A particle in a polyomino of 21 squares

· · · A · ·
· · B C D E
F · G H I J
K L M N O ·
P Q R S T U

A to U are unit squares. Bound the lowest eigenvalue λ of the continuum −∇² in the lettered region, with ψ = 0 on its walls. Then bound the probabilities of some well-occupied squares.

Bounds, including those on probabilities, are rounded outwards (lower ones down, upper ones up). Gaps and the probabilities' ranges come from the printed bounds.

Enlarging the region lowers λ, so the enclosing 6×5 box gives λ ≥ π²(1/36 + 1/25) ≥ 0.6689. Rounding it into a disc of the same area 21 also lowers it (Faber–Krahn), so λ ≥ 2.4048²π/21 ≥ 0.8651. Along a wall-to-wall chord of length ℓ, the kinetic energy is at least π²/ℓ² per unit probability. Summed over the axis-parallel chords through a point, 1/ℓ² is 1/36 + 1/25 = 61/900 in S; 1/25 + 1/25 = 2/25 in N; 1/36 + 1/16 = 13/144 in R and T; 1/25 + 1/16 = 41/400 in C, H, M and O; 1/16 + 1/16 = 1/8 in B, D, G and I; 1/36 + 1/9 = 5/36 in P; and no less in A, E, F, J, K, L, Q and U. So λ ≥ 61π²/900 ≥ 0.6689.

The inscribed 3×4 rectangle BCDGHIMNORST gives λ ≤ 25π²/144 ≤ 1.714. A better trial state mixes the normalized ground states of three rectangles, each extended by zero: u₁ on BCDGHIMNORST (3×4, level 1.714), u₂ on KLMNOPQRST (5×2, level 2.863) and u₃ on BCDEGHIJ (4×2, level 3.085). Where they overlap, (∫uᵢuⱼ, ∫∇uᵢ·∇uⱼ) is (0.439, 0.445) for u₁u₂; (0.534, 0.660) for u₁u₃. These are rounded to the safe side, and ψ = 10u₁ + 2u₂ + u₃ has ∫ψ² ≥ 133.24 and ∫|∇ψ|² ≤ 216.937, so λ ≤ 1.629.

Hersch's method gives each shared edge its own number p, and adds p∫ψ² over that edge to the energy on one side and −p∫ψ² on the other, which changes nothing in total. Each square then separates into intervals with these Robin coefficients at their ends (∞ at walls), and λ is at least the lowest square's level. The table gives each interval's two coefficients and its ground state, with rounded constants and coordinates measured within the square, and adds up the exact levels, each rounded down.

square | x ends: ground state | y ends: ground state | level ≥
A | (∞, ∞): sin(πx) | (−2.93, ∞): sinh(2.91(1−y)) | 9.869 − 8.485 = 1.384
B | (∞, −0.88): sin(0.593x) | (−0.64, ∞): sin(1.00(1−y)) | 0.351 + 1.005 = 1.356
C | (0.88, 0.44): cos(1.07x − 0.69) | (−0.66, 2.93): sin(0.436(1−y) + 0.15) | 1.155 + 0.190 = 1.345
D | (−0.44, 0.92): sin(0.255(1−x) + 0.27) | (−0.53, ∞): sin(1.13(1−y)) | 0.064 + 1.284 = 1.348
E | (−0.92, ∞): sin(0.486(1−x)) | (−0.59, ∞): sin(1.06(1−y)) | 0.236 + 1.133 = 1.369
F | (∞, ∞): sin(πx) | (−2.93, ∞): sinh(2.91(1−y)) | 9.869 − 8.485 = 1.384
G | (∞, −0.5): sin(1.17x) | (−0.39, 0.64): sin(0.0192(1−y) + 0.030) | 1.358 + 0.0003 = 1.3583
H | (0.5, 0.36): cos(0.893x − 0.51) | (0.01, 0.66): cos(0.741y − 0.013) | 0.798 + 0.549 = 1.347
I | (−0.36, 1.63): sin(0.689(1−x) + 0.40) | (0.42, 0.53): cos(0.937y − 0.42) | 0.475 + 0.877 = 1.352
J | (−1.63, ∞): sinh(1.46(1−x)) | (∞, 0.59): sin(1.88y) | −2.146 + 3.517 = 1.371
K | (∞, −0.99): sin(0.173x) | (−0.05, 2.93): sin(1.15(1−y) + 0.37) | 0.029 + 1.328 = 1.357
L | (0.99, −1.36): cosh(1.39x + 0.89) | (0.44, ∞): sin(1.81(1−y)) | −1.929 + 3.273 = 1.344
M | (1.36, −0.33): sin(0.655x + 0.45) | (0.62, 0.39): cos(0.960y − 0.57) | 0.429 + 0.920 = 1.349
N | (0.33, 0.48): cos(0.868x − 0.36) | (0.78, −0.01): cos(0.775y − 0.79) | 0.753 + 0.601 = 1.354
O | (−0.48, ∞): sin(1.19(1−x)) | (0.61, −0.42): sinh(0.250y + 0.43) | 1.407 − 0.063 = 1.344
P | (∞, −1.37): sinh(1.09x) | (∞, 0.05): sin(1.60y) | −1.196 + 2.566 = 1.370
Q | (1.37, −0.65): sinh(0.371x + 0.28) | (∞, −0.44): sin(1.23y) | −0.138 + 1.503 = 1.365
R | (0.65, −0.19): cos(0.539x − 0.88) | (∞, −0.62): sin(1.03y) | 0.290 + 1.057 = 1.347
S | (0.19, 0.62): cos(0.850x − 0.22) | (∞, −0.78): sin(0.795y) | 0.722 + 0.631 = 1.353
T | (−0.62, 2.93): sin(0.526(1−x) + 0.18) | (∞, −0.61): sin(1.04y) | 0.276 + 1.082 = 1.358
U | (−2.93, ∞): sinh(2.91(1−x)) | (∞, ∞): sin(πy) | −8.485 + 9.869 = 1.384

Hence λ ≥ 1.344, set by L and O. Subdividing tightens this. Each row below uses the optimal p on its grid for the lower bound, and Rayleigh–Ritz with piecewise biquadratic functions for the upper one. Graded parts grow as 1:3:5:… from both ends.

parts per side | numbers p | functions | lower | upper | gap/upper | time
1 | 29 | 59 | 1.351 | 1.447 | 6.6% | 10 ms
2 equal | 142 | 285 | 1.386 | 1.436 | 3.5% | 30 ms
4 equal | 620 | 1241 | 1.409 | 1.432 | 1.6% | 70 ms
8 equal | 2584 | 5169 | 1.420 | 1.431 | 0.77% | 0.4 s
8 graded | 2584 | 5169 | 1.4243 | 1.4296 | 0.37% | 0.3 s
16 graded | 10544 | 21089 | 1.4279 | 1.4295 | 0.11% | 1.5 s

The certificate's 1.344 closes 85% of the gap between Faber–Krahn's 0.8651 and the upper bound 1.4295.

Add a potential ±v where the ground state has probability P. As a trial state it gives λ(±v) ≤ λ ± vP, so with λ ≤ 1.4295, Hersch's lower bounds on λ(+v) and λ(−v) confine P.

place | v | λ(+v) ≥ | λ(−v) ≥ | proved range of P | best trial state
H | 0.2 | 1.4681 | 1.3835 | 19.3% to 23.0% | 21.2%
N | 0.2 | 1.4666 | 1.3851 | 18.5% to 22.2% | 20.4%
M | 0.5 | 1.4750 | 1.3691 | 9.1% to 12.1% | 10.5%
I | 0.5 | 1.4748 | 1.3696 | 9.0% to 12.0% | 10.4%